Electrons at fillings 1/9, 1/3 and 4/9 of graphene's N = 1 Landau level, near a stronger dielectric

Spin-polarized electrons on the infinite plane are confined to graphene's N = 1 Landau level, with ν particles per flux quantum. Lengths are in magnetic lengths ℓ, and energies in e²/ℓ. A half-space with 9 times the host's permittivity begins at distance 3, which gives each unit charge an image −0.8. The pair potential is v(r) = 1/r − 0.8/√(r² + 36), with transform v̂(k) = 2π(1 − 0.8 exp(−6k))/k. The level's form factor is F = 1 − (1/4)x, with x = k². We bound ε, the least interaction energy per particle less the uniform mean field, in this projected model.

Bounds are rounded outwards: lower ones and their terms down, and upper ones (the trial states' energies) up. Gaps and percentages come from the printed numbers.

The guiding centres Rⱼ have a structure factor s = ⟨|Σⱼ exp(ik·Rⱼ)|²⟩/N ≥ 0, averaged over angles and without the mean density's peak. Write x = k² and [f] = ∫s f exp(−x/2) dx. A particle has on average aₘ = 2ν − 2(−1)ᵐ + [Lₘ] ≥ 0 partners of relative angular momentum m, with Laguerre's Lₘ(x). The statistics make aₘ = 0 for even m. With U = (1 − (1/4)x)² v̂/(4π), ε = ε₀ + [U]/2, where ε₀ = −½∫U exp(−x/2) dx = −0.36742, rounded down. Since s ≥ 0, any W ≤ U has [W] ≤ [U]. A certificate is a W whose moment the constraints bound from below. Interval arithmetic proves each inequality for all x > 0.

Those are the pair constraints. For three-fermion operators O, ⟨O†O + OO†⟩ ≥ 0 gives matrix conditions on the same unknowns. T2 is for a pair with odd m and a hole with angular momentum j about it, up to some m + j. Its diagonal is aₘ/4 + [ψ] ≥ 1, where ψ = 2(i!/(i + l)!) xˡ Lᵢ⁽ˡ⁾(x)² exp(−x/2), i = min(m, j) and l = |m − j|. T1 is for three particles, up to some total angular momentum, and starts with 3a₁ + a₃ ≥ 16 − 16/(3ν).

ν = 1/9.
W = 0.368L₀ + 0.192L₁ + 0.099L₂ + 0.04L₃ + 0.016L₄ + 0.006L₅ = 0.721 − 0.604x + 0.375x²/2 − 0.164x³/6 + 0.046x⁴/24 − 0.006x⁵/120 ≤ U

x | 0.5 | 1.1 | 2 | 4.9 | 7 | 12.9
U | 0.5352 | 0.2502 | 0.0884 | 0.0114 | 0.1063 | 0.6892
W | 0.4626 | 0.2498 | 0.0734 | 0.0112 | 0.0667 | 0.6705

So [W] = 0.49 − 1.442ν + 0.192a₁ + 0.04a₃ + 0.006a₅, and ε ≥ −0.36742 + 0.16488 = −0.20254.

ν = 1/3. Use T2 for m = 1 and j = 2, with ψ = x(2 − x)² exp(−x/2). The optimum with pair constraints alone violates it, with a₁/4 + [ψ] = 0.851.
W = 0.2302L₀ + 0.105125L₁ + 0.0369L₂ + 0.0034L₃ + 0.0177ψ = 0.375625 − 0.189125x + 0.0471x²/2 − 0.0034x³/6 + 0.0177ψ ≤ U

x | 0.5 | 1 | 2.4 | 4 | 5.9 | 12.8
U | 0.5352 | 0.2807 | 0.0516 | 0 | 0.0464 | 0.6764
W | 0.3024 | 0.2202 | 0.0516 | −0.0020 | 0.0463 | 0.6688

So [W] = 0.33485 − 0.75125ν + 0.1007a₁ + 0.0034a₃ + 0.0177(a₁/4 + [ψ] − 1), and ε ≥ −0.36742 + 0.04221 = −0.32521.

ν = 4/9.
W = 0.22256L₀ + 0.09631L₁ + 0.04292L₂ + 0.00954L₃ = 0.37133 − 0.21077x + 0.07154x²/2 − 0.00954x³/6 ≤ U

x | 0.5 | 1 | 2 | 3 | 4 | 6 | 10 | 15
U | 0.5352 | 0.2807 | 0.0884 | 0.0180 | 0 | 0.0510 | 0.3558 | 0.9763
W | 0.2747 | 0.1947 | 0.0802 | 0.0180 | −0.0012 | 0.0510 | 0.2506 | −0.1082

So [W] ≥ 0.02734 + 0.06769a₁ + 0.00954(3a₁ + a₃ − 4), and ε ≥ −0.36742 + 0.01367 = −0.35375.

Upper bounds come from Hartree–Fock states. Uniform occupation gives νε₀, and each density wave adds its direct energy less its exchange. Each crystal starts as named and is iterated towards self-consistency, which changes its pattern where marked. One crystal that converged poorly is left out.

State | ν = 1/9 | ν = 1/3 | ν = 4/9
uniform occupation | −0.0408 | −0.1224 | −0.1632
stripes | −0.1510 (period 6.1) | −0.2549 (period 4.3) | −0.2802 (period 4.1)
triangular Wigner crystal | −0.1821 | −0.2841 | −0.2960
triangular crystal of 2-particle bubbles | −0.1718 (relaxed to a honeycomb) | −0.2392 | −0.2785
triangular crystal of 3-particle bubbles | – | – | −0.2516

Optimized lower bounds follow, first from the pair constraints up to a given m, and last with one group of them left out.

Constraints | ν = 1/9 | ν = 1/3 | ν = 4/9 | Time
s ≥ 0 alone | −0.3675 | −0.3675 | −0.3675 | –
m ≤ 1 | −0.3108 | −0.3554 | −0.3660 | 0.08 s
m ≤ 3 | −0.2233 | −0.3278 | −0.3601 | 0.08 s
m ≤ 5 | −0.2021 | −0.3278 | −0.3564 | 0.09 s
m ≤ 7 | −0.1935 | −0.3278 | −0.3563 | 0.1 s
m ≤ 11 | −0.1880 | −0.3263 | −0.3557 | 0.1 s
m ≤ 15 | −0.1873 | −0.3257 | −0.3557 | 0.2 s
m ≤ 19 | −0.1873 | −0.3256 | −0.3557 | 0.2 s
pairs and T1 to 15 | −0.1873 | −0.3256 | −0.3481 | 0.3 s
pairs and T2 to 4 | −0.1873 | −0.3239 | −0.3550 | 0.2 s
pairs and T2 to 10 | −0.1873 | −0.3166 | −0.3357 | 0.4 s
pairs and T1 to 15 and T2 to 16 | −0.1873 | −0.3148 | −0.3341 | 1.6 s
m ≤ 19 without the statistics' zeros | −0.1873 | −0.3273 | −0.3580 | –
m ≤ 19 without aₘ ≥ 0 | −0.3596 | −0.3615 | −0.3625 | –

With gaps relative to the best trial state's gain over uniform occupation:
At ν = 1/9, −0.1873 ≤ ε ≤ −0.1821 (3.7%); T1 and T2 add nothing visible to the pair constraints.
At ν = 1/3, −0.3148 ≤ ε ≤ −0.2841 (19%); T1 and T2 close 26% of the gap that pairs leave.
At ν = 4/9, −0.3341 ≤ ε ≤ −0.2960 (29%); T1 and T2 close 36% of the gap that pairs leave.

The first amplitudes at the relaxations' optima are uncertified, and 0 means under 0.0005.

m | 1 | 3 | 5 | 7
pseudopotential Vₘ | 0.372 | 0.183 | 0.121 | 0.0919
ν = 1/9: aₘ with pair constraints | 0 | 0 | 0 | 0
with T1 and T2 | 0 | 0 | 0 | 0
in the best trial state | 0 | 0.0007 | 0.01 | 0.06
ν = 1/3: aₘ with pair constraints | 0 | 0.38 | 4.96 | 0.89
with T1 and T2 | 0 | 1.48 | 2.36 | 1.27
in the best trial state | 0.28 | 1.40 | 2.08 | 1.52
ν = 4/9: aₘ with pair constraints | 0 | 3.39 | 3.17 | 0
with T1 and T2 | 0.35 | 3.05 | 1.93 | 1.02
in the best trial state | 0.83 | 2.31 | 2.05 | 1.29